One electron on the bare nuclei of C₃H₅NO₂ (SMILES O=CNC1CO1)

The 11 nuclei of C₃H₅NO₂ are fixed by this idealized Z-matrix, in bohr and degrees:
O1
C2 O1 2.3
N3 C2 2.6 O1 126
C4 N3 2.7 C2 122 O1 0
C5 C4 2.85 N3 122 C2 95
O6 C5 2.7 C4 58 N3 100
H7 C2 2.1 O1 122 N3 180
H8 N3 1.9 C2 120 O1 180
H9 C4 2.05 N3 115 C2 −60
H10 C5 2.05 C4 118 O6 105
H11 C5 2.05 C4 119 O6 −105
One nonrelativistic electron in ℝ³ has H = −½Δ − Σ Zᵢ/rᵢ in atomic units. We enclose the deepest levels of this ion, C₃H₅NO₂⁴⁵⁺.

Bounds are rounded outwards (lower ones down, upper ones up). Percentages come from the printed numbers.

Near a nucleus Z, the other 10 attract by Φ + U₁ + U₂ + …, where the multipole Uₗ has the angular mean square (Mₗrˡ)²/(2l+1), so M₁ is the field. Its 1s level should be near e = −Z²/2 − Φ. Distances are shown rounded, but all sums use them unrounded.
O1: Φ = 6/2.3 + 7/4.37 + 6/5.40 + 6/6.99 + 8/7.98 + 1/3.85 + 1/6.03 + 1/5.56 + 1/8.01 + 1/7.23 ≈ 8.053, so e ≈ −40.053. The fields, 1.1 from C2, 0.37 from N3, 0.21 from C4, 0.13 from O6 and 6 more, combine to M₁ = 1.88; M₂ = 0.565 and M₃ = 0.220.
C2: Φ = 8/2.3 + 7/2.6 + 6/4.64 + 6/6.55 + 8/6.92 + 1/2.1 + 1/3.91 + 1/5.35 + 1/8.04 + 1/6.68 ≈ 10.730, so e ≈ −28.730. The fields, 1.5 from O1, 1.0 from N3, 0.28 from C4, 0.23 from H7 and 6 more, combine to M₁ = 1.46; M₂ = 0.777 and M₃ = 0.405.
N3: Φ = 8/4.37 + 6/2.6 + 6/2.7 + 6/4.85 + 8/4.52 + 1/3.91 + 1/1.9 + 1/4.02 + 1/6.60 + 1/5.30 ≈ 10.738, so e ≈ −35.238. The fields, 0.89 from C2, 0.82 from C4, 0.42 from O1, 0.39 from O6 and 6 more, combine to M₁ = 1.09; M₂ = 0.570 and M₃ = 0.268.
C4: Φ = 8/5.40 + 6/4.64 + 7/2.7 + 6/2.85 + 8/2.69 + 1/6.42 + 1/3.96 + 1/2.05 + 1/4.22 + 1/4.24 ≈ 11.812, so e ≈ −29.812. The fields, 1.1 from O6, 0.96 from N3, 0.74 from C5, 0.28 from C2 and 6 more, combine to M₁ = 1.12; M₂ = 0.543 and M₃ = 0.298.
C5: Φ = 8/6.99 + 6/6.55 + 7/4.85 + 6/2.85 + 8/2.7 + 1/8.28 + 1/5.83 + 1/4.22 + 2×1/2.05 ≈ 10.076, so e ≈ −28.076. The fields, 1.1 from O6, 0.74 from C4, 0.30 from N3, 0.24 from H10 and 6 more, combine to M₁ = 1.79; M₂ = 0.430 and M₃ = 0.229.
O6: Φ = 8/7.98 + 6/6.92 + 7/4.52 + 6/2.69 + 6/2.7 + 1/8.39 + 1/4.79 + 2×1/4.06 + 1/4.05 ≈ 8.935, so e ≈ −40.935. The fields, 0.83 from C4, 0.82 from C5, 0.34 from N3, 0.13 from O1 and 6 more, combine to M₁ = 2.00; M₂ = 0.425 and M₃ = 0.122.

Cutting space into disjoint balls and their exterior, with Neumann conditions, lowers every level. For a nucleus alone in a ball of radius d, the slopes of hydrogen's regular s and p solutions at Zd give floors, in units of Z²: O (d = 1) has its first two levels above −0.501×64 and −0.159×64; N (d = 0.8) has its first two levels above −0.503×49 and −0.181×49; C (d = 0.9) has its first two levels above −0.504×36 and −0.183×36; H (d = 0.6) has no level under −2.557. In C4's ball the others attract by at most Σ Z/(distance − 0.9) ≈ 8/4.50 + 6/3.74 + 7/1.8 + 6/1.95 + 8/1.79 + 1/5.52 + 1/3.06 + 1/1.15 + 1/3.32 + 1/3.34, which rounds up to 16.8. The exterior's potential is harmonic, so it is lowest on some ball's surface. For each ball, here are that attraction, the floors under its first two levels, and the floor under the potential on its surface.
ball | others | first | second | surface
O1 | 11.3 | −43.4 | −21.5 | −19.3
C2 | 15.6 | −33.8 | −22.2 | −22.3
N3 | 14.3 | −39.0 | −23.2 | −23.1
C4 | 16.8 | −35.0 | −23.4 | −23.5
C5 | 14.1 | −32.3 | −20.7 | −20.8
O6 | 12.7 | −44.8 | −22.9 | −20.7
H8 (the worst H) | 14.4 | −17.0 | – | −16.1
So at most 6 levels lie under ρ = −23.5, set by C4's surface, and the ground energy is at least −44.8, against −1058 for the united atom.

With that count, Temple's lower bound lies about σ²/(−23.5 − e) under the energy of a trial function with variance σ². A plain 1s has σ² ≈ M₁²/Z² + 9M₂²/2Z⁴ + 45M₃²/Z⁶. The factor 1 + Σ Uₗ(1/(lZ²) + r/((l+1)Z)), over l ≤ L, cancels those multipoles and gains about 9M₁²/4Z⁴ + 15M₂²/2Z⁶ + 525M₃²/8Z⁸.
O1: σ² ≈ 1.88²/64 + 0.565²/910 + 0.220²/5825 ≈ 0.056, and with every remainder bounded it is at most 0.056, costing 0.056/16.6 = 0.0034. Polarizing gains 0.0019 + 9.1×10⁻⁶ + 1.9×10⁻⁷, and leaves σ² ≤ 0.00052, 4.3×10⁻⁵, 3.1×10⁻⁵ for L = 1, 2, 3.
C2: σ² ≈ 1.46²/36 + 0.777²/288 + 0.405²/1037 ≈ 0.061, and with every remainder bounded it is at most 0.062, costing 0.062/5.23 = 0.012. Polarizing gains 0.0037 + 9.7×10⁻⁵ + 6.4×10⁻⁶, and leaves σ² ≤ 0.0026, 0.00040, 0.00017 for L = 1, 2, 3.
N3: σ² ≈ 1.09²/49 + 0.570²/534 + 0.268²/2614 ≈ 0.025, and with every remainder bounded it is at most 0.026, costing 0.026/11.7 = 0.0022. Polarizing gains 0.0011 + 2.1×10⁻⁵ + 8.2×10⁻⁷, and leaves σ² ≤ 0.00068, 4.7×10⁻⁵, 1.3×10⁻⁵ for L = 1, 2, 3.
C4: σ² ≈ 1.12²/36 + 0.543²/288 + 0.298²/1037 ≈ 0.036, and with every remainder bounded it is at most 0.037, costing 0.037/6.31 = 0.0059. Polarizing gains 0.0022 + 4.7×10⁻⁵ + 3.5×10⁻⁶, and leaves σ² ≤ 0.0012, 0.00017, 5.4×10⁻⁵ for L = 1, 2, 3.
C5: σ² ≈ 1.79²/36 + 0.430²/288 + 0.229²/1037 ≈ 0.090, and with every remainder bounded it is at most 0.091, costing 0.091/4.58 = 0.020. Polarizing gains 0.0056 + 3.0×10⁻⁵ + 2.0×10⁻⁶, and leaves σ² ≤ 0.0015, 0.00036, 0.00030 for L = 1, 2, 3.
O6: σ² ≈ 2.00²/64 + 0.425²/910 + 0.122²/5825 ≈ 0.063, and with every remainder bounded it is at most 0.063, costing 0.063/17.4 = 0.0036. Polarizing gains 0.0022 + 5.2×10⁻⁶ + 5.8×10⁻⁸, and leaves σ² ≤ 0.00034, 4.0×10⁻⁵, 3.6×10⁻⁵ for L = 1, 2, 3.

Lehmann's method treats the 6 functions together: if (H−λ)(H−ρ) is negative on the span of m of them, m levels lie between λ and ρ. Terms between sites are bounded by Cauchy–Schwarz. This and Ritz's upper bounds take 0.7 s of interval arithmetic. The table has each level's enclosure without polarization, its widths before rounding as L grows, and the best enclosure.
level | near | L=0 | widths at L=1, 2, 3 | best | width/Φ
1 | O6 | [−40.9391, −40.9354] | 2×10⁻⁵, 2×10⁻⁶, 2×10⁻⁶ | [−40.937650, −40.937648] | 2×10⁻⁵%
2 | O1 | [−40.0560, −40.0525] | 3×10⁻⁵, 2×10⁻⁶, 2×10⁻⁶ | [−40.054556, −40.054554] | 2×10⁻⁵%
3 | N3 | [−35.2407, −35.2384] | 6×10⁻⁵, 4×10⁻⁶, 1×10⁻⁶ | [−35.2396285, −35.2396274] | 1×10⁻⁵%
4 | C4 | [−29.8178, −29.8120] | 0.0002, 3×10⁻⁵, 8×10⁻⁶ | [−29.814245, −29.814235] | 8×10⁻⁵%
5 | C2 | [−28.742, −28.729] | 0.0005, 7×10⁻⁵, 3×10⁻⁵ | [−28.73339, −28.73335] | 0.0004%
6 | C5 | [−28.097, −28.076] | 0.0003, 7×10⁻⁵, 6×10⁻⁵ | [−28.08187, −28.08181] | 0.0006%

The O levels spread over at least 0.883, from O6 up to O1. The C levels spread over at least 1.73, from C4 up to C5. To more digits C5's e is in [−28.0761496, −28.0761495], so level 6 lies between 0.00566 and 0.00573 below it. The balls' −44.8 was 9.4% too low.